The one-dimensional soft-Coulomb model of [H–He–He–H]²⁺

Four electrons on a continuous line repel by w(r) = 1/√(r² + 1), in atomic units. Fixed nuclei of charges 1, 2, 2 and 1 at x = −3.75, −0.75, 1.25 and 3.75 attract each with v(x) = −1/√((x + 3.75)² + 1) − 2/√((x + 0.75)² + 1) − 2/√((x − 1.25)² + 1) − 1/√((x − 3.75)² + 1). E is the lowest singlet, and E′ the second singlet. Nuclear repulsion is not included.

Bounds, including those on v, orbital energies and Onsager's cost, are rounded outwards (lower ones down, upper ones up). Gaps and the percentage recovered come from the printed numbers.

Cutting the line at ±12 with Neumann conditions can only lower E, and v ≥ −0.526 outside. With one, two, three or four electrons out there, their repulsion dropped and the rest bounded as below, the energy is at least −7.402 − 0.526 = −7.928, −5.713 − 2 × 0.526 = −6.765, −3.193 − 3 × 0.526 = −4.771 or −4 × 0.526 = −2.104. So a lower bound for |x| < 12 holds on the whole line, up to −7.928.

At the nuclei, v(−3.75) = −1 − 2/√10 − 2/√26 − 1/√57.25 = −2.157, v(−0.75) = −1/√10 − 2 − 2/√5 − 1/√21.25 = −3.428, v(1.25) = −1/√26 − 2/√5 − 2 − 1/√7.25 = −3.462 and v(3.75) = −1/√57.25 − 2/√21.25 − 2/√7.25 − 1 = −2.309. Inside the cuts, orbitals 1 to 5 have energies of at least −3.193, −2.661, −2.149, −1.871, −1.548. Dropping w gives E ≥ −2 × 3.193 − 2 × 2.661 = −11.708.

Onsager: w is positive definite, so the four electrons with countercharges 0.5, 1.3, 1.3 and 0.6 at −3.75, −0.75, 1.25 and 3.75 have energy ≥ 0, self-terms included. In place of their repulsion, v becomes −0.5/√((x + 3.75)² + 1) − 0.7/√((x + 0.75)² + 1) − 0.7/√((x − 1.25)² + 1) − 0.4/√((x − 3.75)² + 1), at a cost of ½(4 + 0.5² + 1.3² + 1.3² + 0.6²)w(0) + 1.69w(2) + 0.78w(2.5) + 0.65w(3) + 0.78w(4.5) + 0.65w(5) + 0.3w(7.5) ≤ 5.583. The new levels inside the cuts give E ≥ −2 × 1.110 − 2 × 0.839 − 5.583 = −9.481, recovering 73% of w's effect (about 3.07).

A preliminary trial state gives E ≤ −8.63. Bazley's inequality w ≥ P[P(w + c)⁻¹P]⁻¹P − c holds for any projection P and shift c > 0. If P keeps the orbital products with energy under the cutoff −8.63 + 6c, all others stay at or above −8.63, and a finite matrix gives the bound. Projected singly, the pairs in the orbitals (1,1,2,2), even or odd under exchange, would trade means for harmonic means:
pair | number | ⟨w⟩ | 1/⟨1/(w + 0.1)⟩ − 0.1
(1,1) even | 1 | 0.713 | 0.647
(1,2) odd | 3 | 0.591 − 0.130 ≈ 0.461 | 0.420
(1,2) even | 1 | 0.591 + 0.130 ≈ 0.721 | 0.652
(2,2) even | 1 | 0.568 | 0.459
First order is about −11.708 + 0.713 + 3 × 0.461 + 0.721 + 0.568 ≈ −8.323. The cutoff −8.03 keeps 163 singlets and gives −8.646. The best trial state's main configurations in the first eight orbitals have these uncertified weights.
orbitals | energy | in that matrix's lowest state | in the best trial state
(1,1,2,2) | −2 × 3.193 − 2 × 2.661 = −11.708 | 0.5824 | 0.5759
(1,1,2,4) | −2 × 3.193 − 2.661 − 1.871 = −10.918 | 0.2830 | 0.2856
(1,2,2,3) | −3.193 − 2 × 2.661 − 2.149 = −10.664 | 0.0665 | 0.0672
(1,1,3,3) | −2 × 3.193 − 2 × 2.149 = −10.684 | 0.0345 | 0.0350
(1,1,4,4) | −2 × 3.193 − 2 × 1.871 = −10.128 | 0.0118 | 0.0124
(1,2,3,4) | −3.193 − 2.661 − 2.149 − 1.871 = −9.874 | 0.0067 | 0.0072
(1,1,3,5) | −2 × 3.193 − 2.149 − 1.548 = −10.083 | 0.0044 | 0.0045
all others | – | 0.0107 | 0.0122

Rayleigh–Ritz with walls at ±12 gives upper bounds, and gaps are relative to w's effect, 3.07.
c | cutoff | Neumann states | lower | upper | gap | time
0.1 | −8.03 | 163 | −8.6453 | −8.6353 | 0.33% | 80 ms
0.3 | −6.83 | 504 | −8.6396 | −8.6362 | 0.11% | 0.19 s
0.5 | −5.63 | 1269 | −8.6380 | −8.6365 | 0.049% | 0.87 s
At the fixed cutoff −6.83, c = 0.015 gives −8.6417, c = 0.15 gives −8.6404, c = 0.3 gives −8.6396 and c = 0.33 gives only the omitted states' −6.83 − 6 × 0.33 = −8.81. Altogether −8.6380 ≤ E ≤ −8.6365.

The same method encloses the other state.
state | bound without w (inside the cuts) | main orbitals and weight | lower | upper | minus E
second singlet | −11.196 | (1,1,2,3), 47% | −8.3613 | −8.3598 | [0.2752, 0.2782]

Moving the four nuclei gives:
spacings | nuclear repulsion | that plus E | E′ − E
2, 1, 1.5 | 6.4244 | [−3.9416, −3.9393] | [0.4779, 0.4853]
2.5, 1.5, 2 | 5.0549 | [−4.3745, −4.3704] | [0.3624, 0.3706]
3, 2, 2.5 | 4.12235 | [−4.5157, −4.5141] | [0.2752, 0.2782]
3.5, 2.5, 3 | 3.4645 | [−4.5375, −4.5323] | [0.2077, 0.2177]
4.5, 3.5, 4 | 2.6133 | [−4.4908, −4.4855] | [0.1364, 0.1482]
So along this path the total has a local minimum between (3, 2, 2.5) and (4.5, 3.5, 4).